Ground-state bootstrap of a triangle of double wells

On the whole of ℝ³, with ħ = 1, H = ½(p_x² + p_y² + p_z²) + V and
  V = −(x² + y² + z²) + (x⁴ + y⁴ + z⁴) + 0.5(x − z)² + 0.5[(x − y)² + (y − z)²].
Bound the ground energy E₀ on both sides.

Bounds, including derived ones, are rounded outwards (lower ones down, upper ones up). Widths and growth factors come from the printed numbers, and keep two significant digits.

Expanded, V = x⁴ + y⁴ + z⁴ − xy − xz − yz. The ground state is invariant under (x, y, z) → (−x, −y, −z), (y, z) → (z, y) and (x, y) → (y, x). The partial derivatives of V are
  V_x = 4x³ − y − z
  V_y = 4y³ − x − z
  V_z = 4z³ − x − y
Stationarity, ⟨[H, O]⟩ = 0, gives
  O = xp_x: ⟨p_x²⟩ = 4⟨x⁴⟩ − ⟨xy⟩ − ⟨xz⟩
So E₀ = ⟨ε⟩, with ε = 3x⁴ + 3y⁴ + 3z⁴ − 2xy − 2xz − 2yz.

Every state has ⟨O†O⟩ ≥ 0, and the ground state also has ⟨O†[H, O]⟩ ≥ 0, as O cannot lower its energy. For O = ∂_x + W, with a polynomial W, these are ⟨P⟩ ≥ 0 and ⟨N⟩ ≥ 0, where
  P = xV_x + W² − W_x, N = ½V_xx − 2WV_x + 0.5|∇W|², and likewise in the other variables.

From below:
  O = ∂_x + 1.3x − 0.4y − 0.4z: P₁ = 4x⁴ + 1.69x² − 2.04xy − 2.04xz + 0.16y² + 0.32yz + 0.16z² − 1.3
  O = ∂_y − 0.4x + 1.3y − 0.4z: P₂ = 4y⁴ + 0.16x² − 2.04xy + 0.32xz + 1.69y² − 2.04yz + 0.16z² − 1.3
  O = ∂_z − 0.4x − 0.4y + 1.3z: P₃ = 4z⁴ + 0.16x² + 0.32xy − 2.04xz + 0.16y² − 2.04yz + 1.69z² − 1.3
  ε − 0.5P₁ − 0.5P₂ − 0.5P₃ = x⁴ + y⁴ + z⁴ − 1.005x² − 0.12xy − 0.12xz − 1.005y² − 0.12yz − 1.005z² + 1.95
This equals 0.97 + vᵀGv, where the positive pivots of G's Gaussian elimination show that it is a sum of squares:
  v = (z², yz, y², xz, xy, x², 1), G = [1, 0, −0.08, 0, 0.05, −0.08, −0.5025; 0, 0.16, 0, −0.05, −0.046, 0.05, −0.06; −0.08, 0, 1, 0.046, 0, −0.08, −0.5025; 0, −0.05, 0.046, 0.16, −0.05, 0, −0.06; 0.05, −0.046, 0, −0.05, 0.16, 0, −0.06; −0.08, 0.05, −0.08, 0, 0, 1, −0.5025; −0.5025, −0.06, −0.5025, −0.06, −0.06, −0.5025, 0.98], pivots ≈ 1.0, 0.16, 0.99, 0.14, 0.11, 0.96, 0.030
Hence E₀ ≥ 0.97.

From above:
  O = ∂_x + 2.8x − 0.1y − 0.1z: N₄ = −22.4x⁴ + 0.8x³y + 0.8x³z + 6x² + 5.6xy + 5.6xz − 0.2y² − 0.4yz − 0.2z² + 3.93
  O = ∂_y − 0.1x + 2.8y − 0.1z: N₅ = 0.8xy³ − 22.4y⁴ + 0.8y³z − 0.2x² + 5.6xy − 0.4xz + 6y² + 5.6yz − 0.2z² + 3.93
  O = ∂_z − 0.1x − 0.1y + 2.8z: N₆ = 0.8xz³ + 0.8yz³ − 22.4z⁴ − 0.2x² − 0.4xy + 5.6xz − 0.2y² + 5.6yz + 6z² + 3.93
  −ε − 0.17N₄ − 0.17N₅ − 0.17N₆ = 0.808x⁴ − 0.136x³y − 0.136x³z − 0.136xy³ − 0.136xz³ + 0.808y⁴ − 0.136y³z − 0.136yz³ + 0.808z⁴ − 0.952x² + 0.164xy + 0.164xz − 0.952y² + 0.164yz − 0.952z² − 2.0043
This equals −2.9 + vᵀGv:
  v = (z², yz, y², xz, xy, x², 1), G = [0.808, −0.068, −0.014, −0.068, −0.0022, −0.014, −0.476; −0.068, 0.028, −0.068, 0.0022, 0.00224, −0.0022, 0.082; −0.014, −0.068, 0.808, −0.00224, −0.068, −0.014, −0.476; −0.068, 0.0022, −0.00224, 0.028, 0.0022, −0.068, 0.082; −0.0022, 0.00224, −0.068, 0.0022, 0.028, −0.068, 0.082; −0.014, −0.0022, −0.014, −0.068, −0.068, 0.808, −0.476; −0.476, 0.082, −0.476, 0.082, 0.082, −0.476, 0.8957], pivots ≈ 0.81, 0.022, 0.59, 0.021, 0.021, 0.36, 0.022
Hence E₀ ≤ 2.9.

Give weight 1 to x, y and z and weight 2 to each momentum. Both conditions, for all O up to a total weight, and stationarity, for products of two such O, form a semidefinite program in the moments. Its least and greatest ⟨H⟩ bound E₀, and its duals are checked exactly. The width between the bounds is relative to the zero-point energy, E₀ − min V ≈ 2.66.

constraints | free moments | lower | upper | width | seconds
⟨V⟩ with position moments only | 6 | −0.7501 | none | — | 0.02
weight 2, without ⟨O†[H, O]⟩ ≥ 0 | 6 | 1.10 | none | — | 0.03
weight 2 (13 operators) | 6 | 1.10 | 2.86 | 0.66 | 0.05
weight 3 (32 operators) | 15 | 1.9031 | 2.03 | 0.048 | 0.1
weight 4 (71 operators) | 29 | 1.912816 | 1.9154 | 9.7×10⁻⁴ | 0.5
weight 5 (140 operators) | 54 | 1.91288827 | 1.9128957 | 2.8×10⁻⁶ | 3
weight 6 (259 operators) | 92 | 1.91288858 | 1.91288864 | 2.3×10⁻⁸ | 26

Trial states give E₀ ≤ 2.004 (Hartree product) and E₀ ≤ 1.91288860 (24 oscillator states a variable). The bootstrap's upper bound passes the first at weight 4.

With constraints left out at weight 4, each bound's distance from the opposite end of the best interval, [1.91288858, 1.91288860], grows by the factor in brackets:

restriction | lower | upper
momenta appear in no product | 1.893 (×270) | 2.74 (×330)
no product of two momenta | 1.91232 (×7.8) | 1.9162 (×1.3)
⟨O†O⟩ only without momenta | 1.48 (×6000) | 2.16 (×98)
⟨O†[H, O]⟩ ≥ 0 only to weight 3, stationarity kept | 1.9031 (×130) | 2.03 (×47)
⟨O†O⟩ only to weight 3 | 1.9056 (×100) | 1.959 (×18)

The same constraints bound other means. The further columns are uncertified.

mean of | certified at weight 4 | a loose optimum at weight 2, without ⟨O†[H, O]⟩ ≥ 0 | Hartree product state
x² | [0.3125, 0.3141] | 0.5519 | 0.29
xy | [0.0698, 0.0716] | 0.27 | 0 within 10⁻⁴
x⁴ | [0.2592, 0.2605] | 0.3046 | 0.22
p_x² | [0.8971, 0.8988] | 0.67 | 0.89

The loose optimum has ⟨x⁴⟩/⟨x²⟩² = 1.00, as if |x| took a single value, while the true ratio is in [2.627, 2.668]. The variance of x is at least 0.312, so the dipole sum rule makes its polarizability at least 4 × 0.312² ≥ 0.389. The harmonic approximation min V + ½Σω, with min V ≈ −0.75 and ω ≈ 2, 2.65, 2.65, gives 2.9, which is provably too high.